Closed-form bounds for a C₁₄H₁₄ non-Kekulé diradical with one hexagon in the Hubbard model

The molecule is C₁₄H₁₄, with the SMILES [CH2]C(=C)C1=CC=C(C([CH2])=C)C(=C)C1=C. Its 14 carbons, numbered in that order, have one π orbital each, and the 14 bonds are 1–2–3, 4–5–6–7–8–9, 11–12, 13–14, 2–4, 4–13, 7–11, 8–10 and 11–13. The Hamiltonian is H = −t Σ hᵢⱼ + U Σ nᵢ↑nᵢ↓, where hᵢⱼ = Σσ (c†ᵢσ cⱼσ + h.c.) hops along a bond. Here t = 1 and U = 6, so energies are in units of t.

We bracket E₀, the lowest energy of this finite lattice model with 14 π electrons, from the bond graph and its spectrum. Working figures are rounded, while bounds come from interval arithmetic.

Bounds are rounded outwards (lower ones down, upper ones up), and working figures to the nearest. Gaps and percentages come from the printed bounds, and a percentage after “at least” is rounded down.

The graph is bipartite, with the seven atoms 1, 3, 4, 6, 8, 11 and 14 on one sublattice and seven on the other, so by Lieb's theorem the ground state has spin 0. Its adjacency matrix A has two zero eigenvalues, and the others are ±x, where y = x² solves y⁶ − 14y⁵ + 71y⁴ − 163y³ + 171y² − 69y + 4 = 0. So x = 2.3908, 1.9134, 1.5040, 1.2019, 0.9206 and 0.2627. Dropping the repulsion gives E₀ ≥ −2Σx ≥ −16.387.

At half filling the repulsion equals 3Σ(nᵢ − 1)². Give each atom all of its repulsion and half of each hop. Its d neighbours act as one orbital with hopping √d/2, so that star's lowest energy is 1.5 − √(2.25 + d). With six of degree 1, two of degree 2 and six of degree 3, E₀ ≥ −6×0.3028 − 2×0.5616 − 6×0.7913 = −7.6878.

Langer and Mattis's bound splits H − 21 by spin, into two copies of Tσ + 1.5Σsᵢ(nᵢσ − ½), where Tσ is one spin's hopping and sᵢ = 2nᵢ,−σ − 1 = ±1 is conserved. With s the diagonal matrix of those signs, each is at least −½tr√(A² + 2.25 − 1.5(As + sA)). Changing sign on one sublattice reverses only the last term, so by concavity it can be dropped:
E₀ ≥ 21 − tr√(A² + 2.25) ≈ 21 − 2(2.8224 + 2.4313 + 2.1242 + 1.9221 + 1.7600 + 1.5228) − 2×1.5 = −7.1656, and the certified bound is E₀ ≥ −7.166.

Counting closed walks avoids the eigenvalues. From tr A² = 28, Jensen's inequality gives E₀ ≥ 21 − 14√(2 + 2.25) ≥ −7.862. The graph has 14 bonds, 20 two-bond paths, 25 three-bond paths, six three-armed stars and one 6-cycle, so tr A⁴ = 2×14 + 4×20 = 108 and tr A⁶ = 2×14 + 12×20 + 6×25 + 12×6 + 12×1 = 502. The Gauss rule with these moments of y = x² has nodes at the roots of 14y² − 77y + 46, 0.682 and 4.818, with weights 9.539 and 4.461. It can only overestimate √(y + 2.25), whose fourth derivative is negative, so E₀ ≥ −7.194, which recovers 96% of the 0.696 that Jensen lost.

For upper bounds, let the two spins fill the negative levels of −A with opposite staggered potentials ±Δ. At Δ = 2.7, with ω = √(x² + Δ²), each eigenvalue ±x contributes −x²/ω to the hopping energy and Δ/ω to the total staggered moment.

x | eigenvalues | ω | x²/ω | Δ/ω
2.3908 | 2 | 3.606 | 1.585 | 0.749
1.9134 | 2 | 3.309 | 1.106 | 0.816
1.5040 | 2 | 3.091 | 0.732 | 0.874
1.2019 | 2 | 2.955 | 0.489 | 0.914
0.9206 | 2 | 2.853 | 0.297 | 0.946
0.2627 | 2 | 2.713 | 0.025 | 0.995
0.0000 | 2 | 2.700 | 0.000 | 1.000

The hopping energy is −8.468, and the moment per atom is m = 0.8991. Each atom's double occupancy is (1 − mᵢ²)/4, and uneven moments only lower the total, so this spin-density wave's repulsion is at most 21(1 − m²) ≈ 4.024, and E₀ ≤ −4.444. A self-consistent unrestricted determinant reaches −4.487, with |n↑ − n↓| = 0.95 (1, 3, 9, 10, 12, 14), 0.89 (5, 6), 0.85 (4, 7) and 0.84 (2, 8, 11, 13) on the atoms in brackets.

A product of singlets puts the six-electron ground state on the hexagon {4, 5, 6, 7, 11, 13} (at most −2.6485) and the two-electron one on 2–3 and 8–10 (3 − √13 = −0.6056 each), and leaves one electron on each of atoms 1, 9, 12 and 14. The other six bonds average to zero, so E₀ ≤ −3.859.

With the unrestricted determinant, −7.166 ≤ E₀ ≤ −4.487, a gap of 60% of that state's binding energy from separate atoms. A matrix-product state of bond dimension 200 reaches −5.612, so at least 41% of that gap is on the upper side. Redoing the closed-form constructions at other U gives:

U | E₀ ≥ | ≤ spin-density wave | ≤ product of singlets | gap to the best of these
0.5 | −14.999 | −14.685 | −10.806 | 2.1%
1 | −13.805 | −13.025 | −9.724 | 6.0%
2 | −11.839 | −10.088 | −7.881 | 17%
4 | −9.027 | −6.310 | −5.325 | 43%
8 | −5.880 | −3.402 | −2.992 | 73%
16 | −3.315 | −1.737 | −1.552 | 91%